The Lipkin–Meshkov–Glick model with 8 fermions: bounds from sums of squares

Eight fermions occupy two 8-fold levels a distance 20 apart, in the multiplet of largest quasi-spin. They have the pair-scattering term −(S₊² + S₋²)/2 and a one-body mixing −2 S_x. On the 9 states of S = 4, with [S_x, S_y] = iS_z,
H = −S_x² + S_y² − 2 S_x + 20 S_z.
Bound the lowest eigenvalue E.

Bounds are rounded outwards (lower ones down, upper ones up). Gaps and percentages come from the printed numbers, unless stated otherwise.

A coherent state along the unit vector n has ⟨S_x²⟩ = 14 n_x² + 2, so ⟨H⟩ = −14 n_x² + 14 n_y² − 8 n_x + 80 n_z. At n = (0.15, 0, −√0.9775), E ≤ −80.609. At the unrounded minimum the curvatures of ⟨H⟩/S are 13.39 and 27.23, so harmonic fluctuations would lower its −80.6099 by (√27.23 − √13.39)²/4, to −81.2175 (uncertified). With m the projection on the unrounded best n, the states m = 3 and 2 lie 20.3 and 40.6 above m = 4, and |⟨4|H|2⟩| ≈ 5.23. Mixing m ≥ 2 gives E ≤ −81.2740 and m ≥ 0 gives E ≤ −81.2923.

Berezin–Lieb. H is an integral over coherent-state projectors, which resolve the identity, of a function found by S_x → 5 n_x and S_x² → 5·5.5 n_x² − 2.5. So E is at least that function's minimum on the sphere. The function is −27.5 n_x² + 27.5 n_y² − 10 n_x + 100 n_z. Adding 51.15 (n² − 1) and completing squares, E ≥ −51.15 − 5²/23.65 − 50²/51.15 ≥ −101.083.

Real squares. Adding 2.27 times the Casimir S_x² + S_y² + S_z² = 20 gives H + 45.4 = 1.27 S_x² + 3.27 S_y² + 2.27 S_z² − 2 S_x + 20 S_z. Completing each square, E ≥ −45.4 − 1²/1.27 − 10²/2.27 ≥ −90.241. Equality would need the sharp values S_x ≈ 0.787, S_y = 0 and S_z ≈ −4.41, against ΔS_x ΔS_y ≥ |⟨S_z⟩|/2 ≈ 2.205.

Complex squares are positive too, and bring in the commutators:
A = 1.29 S_x − 2.02 iS_y − 0.735, A†A = 1.6641 S_x² + 4.0804 S_y² − 1.8963 S_x + 2.6058 S_z + 0.540225,
B = 2.29 S_z − 0.53 iS_y + 8.99, B†B = 0.2809 S_y² + 5.2441 S_z² − 1.2137 S_x + 41.1742 S_z + 80.8201.
With 2.29 times the Casimir,
H + 45.8 = 1.29 S_x² + 3.29 S_y² + 2.29 S_z² − 2 S_x + 20 S_z = A†A/1.29 + B†B/2.29 + r S_y² − 0.735²/1.29 − 8.99²/2.29,
where r = 3.29 − 2.02²/1.29 − 0.53²/2.29 ≈ 0.0042 > 0. So E ≥ −45.8 − 0.735²/1.29 − 8.99²/2.29 ≥ −81.512.

Diagonalization gives E ≤ −81.292626, which is about 0.683 below the best coherent state's −80.6099. Gaps are shares of that 0.683. The ground state's unrounded moments give ⟨A†A/1.29⟩ ≈ 0.057, ⟨B†B/2.29⟩ ≈ 0.16 and ⟨r S_y²⟩ ≈ 0.0059. The harmonic estimate is too high by 11%. The best sums of squares of polynomials of degree d in the spin give these bounds, beside the (uncertified) moments of their dual solutions. Each row has its own certificate, which isn't printed, so d = 1 can beat the rounded squares above.
d | operators | E ≥ | gap | ⟨S_x²⟩ | ⟨S_y²⟩ | ⟨S_z²⟩ | ⟨S_x⟩ | ⟨S_z⟩ | time
1 | 4 | −81.505607 | 31% | 3.39 | 1.25 | 15.37 | 0.57 | −3.91 | 20 ms
2 | 9 | −81.292627 | 0.00015% | 3.08 | 1.40 | 15.52 | 0.58 | −3.92 | 60 ms
exact | – | −81.292627 | – | 3.08 | 1.40 | 15.52 | 0.58 | −3.92 | –

For other spins, with the linear terms multiplied by S/4, the energy, that scale and each method's gap are below. The row S = 4 uses the figures above, and the others unrounded ones.
S | E ≤ | scale | Berezin–Lieb | real squares | d = 1 | d = 2
2 | −20.431 | 0.290 | 3465% | 1485% | 72% | ≤0.01%
4 | −81.292 | 0.683 | 2898% | 1310% | 31% | 0.00015%
8 | −324.009 | 1.48 | 2668% | 1241% | 15% | ≤0.01%
16 | −1293.403 | 3.07 | 2562% | 1210% | 7.1% | ≤0.01%